Casimir bounds for Ni₆Cu₄ as a 10-site fragment of the triangular lattice

Sites 1, 4, 5, 6, 7, 10 are Ni²⁺ (s = 1); sites 2, 3, 8, 9 are Cu²⁺ (s = 1/2). H = Σ J Sᵢ·Sⱼ over 11 bonds (model values, cm⁻¹):
J = 60 on 1–3, 3–4, 7–8, 8–10
J = 40 on 2–3, 8–9
J = 12 on 1–4, 5–6, 7–10
J = −4 on 4–5, 6–7
Bound E₀, the lowest of its 11,664 energies, by splitting H into solvable pieces.

Bounds are rounded outwards (lower ones down, upper ones up). Gaps, the slack and its shares come from the printed numbers.

If H is a sum of pieces, E₀ is at least the sum of their lowest eigenvalues. S(A) sums the spins on the sites A, so S(A)² = Σ s(s+1) + 2Σ Sᵢ·Sⱼ. Two such spins of sizes a and b, coupled to c (written a ⊗ b → c), have S(A)·S(B) = [c(c+1) − a(a+1) − b(b+1)]/2. Images are under (1 10)(2 9)(3 8)(4 7)(5 6).

Minimizing each bond, E₀ ≥ −4×60×(1/2)×(1 + 1) − 3×12×1×(1 + 1) − 2×40×(1/2)×(1/2 + 1) − 2×4×1×1 = −380. That would need S₃·S(1,2,4) = −2×1 − 0.75 = −2.75, below its minimum −1.75.

A star is a site with some of its neighbours. A linear program shares the couplings among stars:
  40 S₃·S(1,2,4) ≥ −40×(1/2)×(5/2 + 1) = −70; likewise S₈·S(7,9,10)
  6 S₁·S(3,4) ≥ −6×1×(3/2 + 1) = −15; likewise S₁₀·S(7,8)
  14 S₃·S(1,4) ≥ −14×(1/2)×(2 + 1) = −21; likewise S₈·S(7,10)
  6 S₄·S(1,3) ≥ −6×1×(3/2 + 1) = −15; likewise S₇·S(8,10)
  −4 S₄·S₅ ≥ −4×1×1 = −4; likewise S₆·S₇
  12 S₅·S₆ ≥ −12×1×(1 + 1) = −24
Pairs in several pieces get their full J: 40 + 14 + 6 = 60 on 1–3, 3–4; 2×6 = 12 on 1–4 (and pairs equivalent by symmetry). So E₀ ≥ −2×70 − 2×15 − 2×21 − 2×15 − 2×4 − 24 = −274. No weights do better: ⟨Sᵢ·Sⱼ⟩ = −0.75 on 1–3, 3–4, 7–8, 8–10; −1.75 on 1–4, 7–10; −0.25 on 2–3, 8–9; 1 on 4–5, 6–7; −2 on 5–6 obeys all such inequalities at this energy. But it makes S(1,3,4)² = 4.75 + 2×(−2×0.75 − 1.75) = −1.75, below its minimum 0.75.

Adding triangles:
  40 S₃·S(1,2,4) ≥ −40×(1/2)×(5/2 + 1) = −70; likewise S₈·S(7,9,10)
  6 S(1,3,4)² ≥ 6×(1/2)×(3/2) = 4.5; likewise S(7,8,10)²
  8 S₃·S(1,4) ≥ −8×(1/2)×(2 + 1) = −12; likewise S₈·S(7,10)
  −4 S₄·S₅ ≥ −4×1×1 = −4; likewise S₆·S₇
  12 S₅·S₆ ≥ −12×1×(1 + 1) = −24
Pairs in several pieces get their full J: 40 + 12 + 8 = 60 on 1–3, 3–4 (and pairs equivalent by symmetry). Subtract the squares' s(s+1) terms, 12×0.75 + 24×2 = 57. So E₀ ≥ −2×70 + 2×4.5 − 2×12 − 2×4 − 24 − 57 = −244.

S(A)², S(B)² and S(A)·S(B) commute, so mixed pieces are solvable too, bonded or not:
  40 S₃·S(1,2,4) + 4 S(1,2,4)² is least at 1/2 ⊗ 5/2 → 2: 40×(−1.75) + 4×8.75 = −35 [2 images]
  20 S₃·S(1,4) + 2 S(1,4)² is least at 1/2 ⊗ 2 → 3/2: 20×(−1.5) + 2×6 = −18 [2 images]
  −8 S₁·S₂ ≥ −8×1×(1/2) = −4; likewise S₉·S₁₀
  −8 S₂·S₄ ≥ −8×(1/2)×1 = −4; likewise S₇·S₉
  −4 S₄·S₅ ≥ −4×1×1 = −4; likewise S₆·S₇
  12 S₅·S₆ ≥ −12×1×(1 + 1) = −24
Pairs in several pieces get their full J: 8 − 8 = 0 on 1–2, 2–4; 40 + 20 = 60 on 1–3, 3–4; 8 + 4 = 12 on 1–4 (and pairs equivalent by symmetry). Subtract the squares' s(s+1) terms, 8×0.75 + 24×2 = 54. So E₀ ≥ −2×35 − 2×18 − 2×4 − 2×4 − 2×4 − 24 − 54 = −208.

Any state's mean energy bounds E₀ from above. A collinear state with 3, 6, 7, 9, 10 down frustrates 1–4, 7–10 and gives −4×30 − 12 − 2×10 − 2×4 + 2×12 = −136. In a coupled state Sᵢ acts as gᵢS(A) (projection theorem), with g = 1 at first. Joining A to B adds the energy K times the product S(A)·S(B), where K = Σ J gᵢgⱼ over the bonds between them:
  Align S(1,2,4) to 5/2: g = 1/5 for s = 1/2 and 2/5 for s = 1, inner bonds 12×1 = 12.
  Align S(7,9,10) to 5/2: g = 1/5 for s = 1/2 and 2/5 for s = 1, inner bonds 12×1 = 12.
  S₅ with S₆, 1 ⊗ 1 → 0: product (0 − 2 − 2)/2 = −2, K = 12, energy −24.
  S(1,2,4) with S₃, 5/2 ⊗ 1/2 → 2: product (6 − 8.75 − 0.75)/2 = −1.75, K = 2×60×(2/5) + 40×(1/5) = 56, energy −98; g scales by (8.75 − 1.75)/6 = 7/6 and −1/6.
  S(7,9,10) with S₈, 5/2 ⊗ 1/2 → 2: product (6 − 8.75 − 0.75)/2 = −1.75, K = 2×60×(2/5) + 40×(1/5) = 56, energy −98; g scales by (8.75 − 1.75)/6 = 7/6 and −1/6.
  S(1,2,3,4) with S(7,8,9,10), 2 ⊗ 2 → 0: product (0 − 6 − 6)/2 = −6, K = 0, energy 0.
So E₀ ≤ 2×12 − 24 − 2×98 = −196, with S = 0.

method | certified E₀ | relative gap to −200.78
11 bonds | ≥ −380.00 | 89%
+ 20 stars | ≥ −274.00 | 36%
+ 2 triangles | ≥ −244.00 | 22%
11 pieces as above | ≥ −208.00 | 3.6%
SDP, ⟨O†O⟩ ≥ 0 for O linear in the spins (25 moments, <0.1 s) | ≥ −345.94 | 72%
SDP, O quadratic (472 moments, 0.2 s) | ≥ −201.13 | 0.17%
collinear | ≤ −136.00 | 32%
coupled | ≤ −196.00 | 2.4%
diagonalization (blocks ≤ 530, 0.1 s) | −200.79 to −200.78 | 0

Uncertified ⟨Sᵢ·Sⱼ⟩, averaged over images, in the ground state (coupled state in brackets): −0.731 (−0.700) on 1–3, 0.992 (1.000) on 1–4, −0.285 (−0.350) on 2–3, −0.721 (−0.700) on 3–4, 0.692 (0.000) on 4–5, −1.836 (−2.000) on 5–6. The last split's slack, −200.78 + 208 = 7.22, divides among its pieces by how far their means in that state (from unrounded correlations) exceed their minima:
piece | mean | minimum | share with images
−4 S₄·S₅ | −2.77 | −4 | 34%
12 S₅·S₆ | −22.03 | −24 | 27%
20 S₃·S(1,4) + 2 S(1,4)² | −17.07 | −18 | 26%
40 S₃·S(1,2,4) + 4 S(1,2,4)² | −34.65 | −35 | 10%
−8 S₂·S₄ | −3.938 | −4 | 2%
−8 S₁·S₂ | −3.954 | −4 | 1%

Diagonalization finds S = 0 for the ground state. It puts other total spins, led by 1, above −200.63, so at least 0.15 cm⁻¹ higher.